Diamagnetism and the Landau bound combined

(a) A particle in the plane has H = Π² + V, where Π = p − A and ħ = 2m = 1. The field curl A is B = 3r/2 + 6, and V = 2r⁶. Enclose its lowest energy E₀ over all angular momenta.
(b) As in (a), with V = 3r⁶.
(c) As in (a), with V = 4r⁶.

Bounds are rounded outwards (lower ones down, upper ones up). Gaps and percentages come from the rounded numbers as printed.

(a) As [Π₁, Π₂] = iB, Π² − B is a square. By the diamagnetic inequality also Π² ≥ div W − W² for any radial field W, with div W = W′ + W/r. Mixing them in shares θ and 1 − θ gives H ≥ U = V + θB + (1 − θ)(div W − W²).

θ = 1 has U = 2r⁶ + 3r/2 + 6, and so E₀ ≥ 6.

θ = 0 with W = r³/2 + 3r/2 has
  U = 2r⁶ + (−r⁶/4 − 3r⁴/2 − r²/4 + 3) = 7r⁶/4 − 3r⁴/2 − r²/4 + 3
  U − 21/8 = 7r⁶/4 − 3r⁴/2 − r²/4 + 3/8 = (r² − 2/3)²(7r²/4 + 5/6) + r²/12 + 1/216 ≥ 0
so E₀ ≥ 21/8 > 2.62.

θ = 9/10 with W = 11r/3 + 1/3 has
  U = 2r⁶ + (9/10)(3r/2 + 6) + (1/10)(−121r²/9 − 22r/9 + 65/9 + 1/(3r)) = 2r⁶ − 121r²/90 + 199r/180 + 551/90 + 1/(30r)
  r(U − 2317/360) = 2r⁷ − 121r³/90 + 199r²/180 − 113r/360 + 1/30 = (r − 1/2)²[(845/864)(r − 24/65)² + 2r⁵ + 2r⁴ + 3r³/2 + 19r²/864] + r³/360 ≥ 0
so E₀ ≥ 2317/360 > 6.43.

Upper bound. Take A azimuthal, of size r²/2 + 3r. Radial states see the potential 2r⁶ + r⁴/4 + 3r³ + 9r². The state ψ = e^(−a²r²/2) has ⟨rⁿ⁺²⟩/⟨rⁿ⟩ = (n + 2)/(2a²) and ⟨r⟩ = √π/(2a), and kinetic energy a². So ⟨H⟩ = a² + 12/a⁶ + 1/(2a⁴) + 9√π/(4a³) + 9/a², which has a minimum near a = 1.96, and a = 2 gives E₀ ≤ 4 + 3/16 + 1/32 + 9√π/32 + 9/4 = 207/32 + 9√π/32 < 6.97.

So 6.43 ≤ E₀ ≤ 6.97, a gap of 8.0% of ⟨Π²⟩ (6.75). Numerically (uncertified) E₀ ≈ 6.941. On the same scale the lower bounds 6.00, 2.62 and 6.43 miss it by 14%, 64% and 7.6%, and the upper by 0.43%.

(b) θ = 1 has U = 3r⁶ + 3r/2 + 6, and so E₀ ≥ 6.

θ = 0 with W = r³ + 3r/2 has
  U = 3r⁶ + (−r⁶ − 3r⁴ + 7r²/4 + 3) = 2r⁶ − 3r⁴ + 7r²/4 + 3
  U − 3 = 2r⁶ − 3r⁴ + 7r²/4 = 2r²(r² − 3/4)² + 5r²/8 ≥ 0
so E₀ ≥ 3.

θ = 9/10 with W = 4r + 1/4 has
  U = 3r⁶ + (9/10)(3r/2 + 6) + (1/10)(−16r² − 2r + 127/16 + 1/(4r)) = 3r⁶ − 8r²/5 + 23r/20 + 991/160 + 1/(40r)
  r(U − 517/80) = 3r⁷ − 8r³/5 + 23r²/20 − 43r/160 + 1/40 = (r − 1/2)²[(729/640)(r − 8/27)² + 3r⁵ + 3r⁴ + 9r³/4 + 231r²/640] + r³/80 ≥ 0
so E₀ ≥ 517/80 > 6.462.

Upper bound. Take A azimuthal, of size r²/2 + 3r. Radial states see the potential 3r⁶ + r⁴/4 + 3r³ + 9r². The state ψ = e^(−a²r²/2) has ⟨rⁿ⁺²⟩/⟨rⁿ⟩ = (n + 2)/(2a²) and ⟨r⟩ = √π/(2a), and kinetic energy a². So ⟨H⟩ = a² + 18/a⁶ + 1/(2a⁴) + 9√π/(4a³) + 9/a², which has a minimum near a = 1.99, and a = 2 gives E₀ ≤ 4 + 9/32 + 1/32 + 9√π/32 + 9/4 = 105/16 + 9√π/32 < 7.062.

So 6.462 ≤ E₀ ≤ 7.062, a gap of 8.9% of ⟨Π²⟩ (6.77). Numerically (uncertified) E₀ ≈ 7.0329. On the same scale the lower bounds 6.000, 3.000 and 6.462 miss it by 15%, 60% and 8.4%, and the upper by 0.43%.

(c) θ = 1 has U = 4r⁶ + 3r/2 + 6, and so E₀ ≥ 6.

θ = 0 with W = 4r³/3 + 5r/3 has
  U = 4r⁶ + (−16r⁶/9 − 40r⁴/9 + 23r²/9 + 10/3) = 20r⁶/9 − 40r⁴/9 + 23r²/9 + 10/3
  U − 10/3 = 20r⁶/9 − 40r⁴/9 + 23r²/9 = (20/9)r²(r² − 1)² + r²/3 ≥ 0
so E₀ ≥ 10/3 > 3.333.

θ = 9/10 with W = 4r + 1/3 has
  U = 4r⁶ + (9/10)(3r/2 + 6) + (1/10)(−16r² − 8r/3 + 71/9 + 1/(3r)) = 4r⁶ − 8r²/5 + 13r/12 + 557/90 + 1/(30r)
  r(U − 193/30) = 4r⁷ − 8r³/5 + 13r²/12 − 11r/45 + 1/30 = (r − 1/2)²[(10/27)(r − 3/5)² + 4r⁵ + 4r⁴ + 3r³ + 44r²/27] + 17r³/180 + r²/180 ≥ 0
so E₀ ≥ 193/30 > 6.433.

Upper bound. Take A azimuthal, of size r²/2 + 3r. Radial states see the potential 4r⁶ + r⁴/4 + 3r³ + 9r². The state ψ = e^(−a²r²/2) has ⟨rⁿ⁺²⟩/⟨rⁿ⟩ = (n + 2)/(2a²) and ⟨r⟩ = √π/(2a), and kinetic energy a². So ⟨H⟩ = a² + 24/a⁶ + 1/(2a⁴) + 9√π/(4a³) + 9/a², which has a minimum near a = 2.02, and a = 2 gives E₀ ≤ 4 + 3/8 + 1/32 + 9√π/32 + 9/4 = 213/32 + 9√π/32 < 7.155.

So 6.433 ≤ E₀ ≤ 7.155, a gap of 11% of ⟨Π²⟩ (6.79). Numerically (uncertified) E₀ ≈ 7.1172. On the same scale the lower bounds 6.000, 3.333 and 6.433 miss it by 16%, 56% and 10%, and the upper by 0.56%.